Overlapping pair projectors on a tree of six sites

Each site has d states, and Pᵢⱼ projects two sites on the pair state (i,j) = Σₖ|kk⟩/√d. Enclose the lowest eigenvalue E₀ of
  (a) H = −2P₁₂ − 2P₂₃ − 3P₃₄ − 2P₃₅ − 2P₅₆, with d = 3
  (b) H = −P₁₂ − 2P₂₃ − 2P₃₄ − 2P₃₅ − P₅₆, with d = 3
  (c) H = −4P₁₂ − 3P₂₃ − P₃₄ − 3P₃₅ − 4P₅₆, with d = 5
  (d) H = −3P₁₂ − 4P₂₃ − 2P₃₄ − 4P₃₅ − 3P₅₆, with d = 5

Bounds, including intermediate ones, are rounded outwards (lower ones down, upper ones up). Percentages come from the rounded numbers as printed.

(a) Giving each term its own lowest eigenvalue, E₀ ≥ −11. Two projectors that share a site obey PP′P = P/d², so their ranges overlap by 1/d. Divide each bond's coupling into weights w for its two ends. Around one site, Σ wP is then at most the top eigenvalue of the Gram matrix with diagonal w and other entries √(ww′)/d. That matrix is diagonal plus rank one, so a number λ, no less than any w, is at least that eigenvalue if Σ w/(dλ − (d − 1)w) ≤ 1. Split −H into the left sides of
  2P₁₂ + P₂₃ ≤ 2.19, as 2/2.57 + 1/4.57 ≤ 0.9971
  P₂₃ + 3P₃₄ + P₃₅ ≤ 3.34, as 1/8.02 + 3/4.02 + 1/8.02 ≤ 0.9957
  P₃₅ + 2P₅₆ ≤ 2.19, as 1/4.57 + 2/2.57 ≤ 0.9971
So E₀ ≥ −7.72.

For an upper bound, take 5a + b + c with a = (1,2)(3,4)(5,6), b = (1,2)(3,5)(4,6), c = (1,4)(2,3)(5,6). Two such products, drawn together, form loops, and overlap by d^(loops − pairs). Pᵢⱼ multiplies that by 1 if i and j are an odd number of steps apart on a loop, by 1/d if an even number, and by 1/d² if on different loops. So
  ⟨a|H|a⟩ = −(7 + 4/9) = −67/9
  ⟨a|b⟩ = 1/3, ⟨a|H|b⟩ = −(1/3)(9 + 2/9) = −83/27
  ⟨a|c⟩ = 1/3, ⟨a|H|c⟩ = −(1/3)(9 + 2/9) = −83/27
  ⟨b|H|b⟩ = −(4 + 7/9) = −43/9
  ⟨b|c⟩ = 1/9, ⟨b|H|c⟩ = −(1/9)(11) = −11/9
  ⟨c|H|c⟩ = −(4 + 7/9) = −43/9
and ⟨H⟩ = [25·(−67/9) + 10·(−83/27) + 10·(−83/27) − 43/9 + 2·(−11/9) − 43/9]/[25 + 10·(1/3) + 10·(1/3) + 1 + 2·(1/9) + 1] = −7009/915 ≤ −7.6601.

Hence −7.72 ≤ E₀ ≤ −7.6601, a gap of 0.93% of the trial energy's depth below the spectrum's mean (at −11/9). Numerically (uncertified) E₀ ≈ −7.6643, so the lower bound has 93% of the slack.

(b) Term by term, E₀ ≥ −8. Split −H into the left sides of
  P₁₂ + (1/2)P₂₃ ≤ 1.1, as 1/1.3 + 0.5/2.3 ≤ 0.9867
  (3/2)P₂₃ + 2P₃₄ + (3/2)P₃₅ ≤ 2.82, as 1.5/5.46 + 2/4.46 + 1.5/5.46 ≤ 0.9979
  (1/2)P₃₅ + P₅₆ ≤ 1.1, as 0.5/2.3 + 1/1.3 ≤ 0.9867
So E₀ ≥ −5.02.

For an upper bound, take 2a + b + c with a = (1,2)(3,4)(5,6), b = (1,2)(3,5)(4,6), c = (1,4)(2,3)(5,6). So
  ⟨a|H|a⟩ = −(4 + 4/9) = −40/9
  ⟨a|b⟩ = 1/3, ⟨a|H|b⟩ = −(1/3)(6 + 2/9) = −56/27
  ⟨a|c⟩ = 1/3, ⟨a|H|c⟩ = −(1/3)(6 + 2/9) = −56/27
  ⟨b|H|b⟩ = −(3 + 5/9) = −32/9
  ⟨b|c⟩ = 1/9, ⟨b|H|c⟩ = −(1/9)(8) = −8/9
  ⟨c|H|c⟩ = −(3 + 5/9) = −32/9
and ⟨H⟩ = [4·(−40/9) + 4·(−56/27) + 4·(−56/27) − 32/9 + 2·(−8/9) − 32/9]/[4 + 4·(1/3) + 4·(1/3) + 1 + 2·(1/9) + 1] = −73/15 ≤ −4.8666.

Hence −5.02 ≤ E₀ ≤ −4.8666, a gap of 3.9% of the trial energy's depth below the spectrum's mean (at −8/9). Numerically E₀ ≈ −4.8940, so the lower bound has 82% of the slack.

(c) Term by term, E₀ ≥ −15. Split −H into the left sides of
  4P₁₂ + (5/2)P₂₃ ≤ 4.24, as 4/5.2 + 2.5/11.2 ≤ 0.9925
  (1/2)P₂₃ + P₃₄ + (1/2)P₃₅ ≤ 1.09, as 0.5/3.45 + 1/1.45 + 0.5/3.45 ≤ 0.9796
  (5/2)P₃₅ + 4P₅₆ ≤ 4.24, as 2.5/11.2 + 4/5.2 ≤ 0.9925
So E₀ ≥ −9.57.

For an upper bound, take 4a + b + c with a = (1,2)(3,4)(5,6), b = (1,2)(3,5)(4,6), c = (1,4)(2,3)(5,6). So
  ⟨a|H|a⟩ = −(9 + 6/25) = −231/25
  ⟨a|b⟩ = 1/5, ⟨a|H|b⟩ = −(1/5)(12 + 3/25) = −303/125
  ⟨a|c⟩ = 1/5, ⟨a|H|c⟩ = −(1/5)(12 + 3/25) = −303/125
  ⟨b|H|b⟩ = −(7 + 8/25) = −183/25
  ⟨b|c⟩ = 1/25, ⟨b|H|c⟩ = −(1/25)(15) = −3/5
  ⟨c|H|c⟩ = −(7 + 8/25) = −183/25
and ⟨H⟩ = [16·(−231/25) + 8·(−303/125) + 8·(−303/125) − 183/25 + 2·(−3/5) − 183/25]/[16 + 8·(1/5) + 8·(1/5) + 1 + 2·(1/25) + 1] = −333/35 ≤ −9.5142.

Hence −9.57 ≤ E₀ ≤ −9.5142, a gap of 0.63% of the trial energy's depth below the spectrum's mean (at −3/5).

(d) Term by term, E₀ ≥ −16. Split −H into the left sides of
  3P₁₂ + (5/2)P₂₃ ≤ 3.36, as 3/4.8 + 2.5/6.8 ≤ 0.9927
  (3/2)P₂₃ + 2P₃₄ + (3/2)P₃₅ ≤ 2.4, as 1.5/6 + 2/4 + 1.5/6 = 1
  (5/2)P₃₅ + 3P₅₆ ≤ 3.36, as 2.5/6.8 + 3/4.8 ≤ 0.9927
So E₀ ≥ −9.12.

For an upper bound, take 2a + b + c with a = (1,2)(3,4)(5,6), b = (1,2)(3,5)(4,6), c = (1,4)(2,3)(5,6). So
  ⟨a|H|a⟩ = −(8 + 8/25) = −208/25
  ⟨a|b⟩ = 1/5, ⟨a|H|b⟩ = −(1/5)(12 + 4/25) = −304/125
  ⟨a|c⟩ = 1/5, ⟨a|H|c⟩ = −(1/5)(12 + 4/25) = −304/125
  ⟨b|H|b⟩ = −(7 + 9/25) = −184/25
  ⟨b|c⟩ = 1/25, ⟨b|H|c⟩ = −(1/25)(16) = −16/25
  ⟨c|H|c⟩ = −(7 + 9/25) = −184/25
and ⟨H⟩ = [4·(−208/25) + 4·(−304/125) + 4·(−304/125) − 184/25 + 2·(−16/25) − 184/25]/[4 + 4·(1/5) + 4·(1/5) + 1 + 2·(1/25) + 1] = −8.95.

Hence −9.12 ≤ E₀ ≤ −8.95, a gap of 2.0% of the trial energy's depth below the spectrum's mean (at −16/25).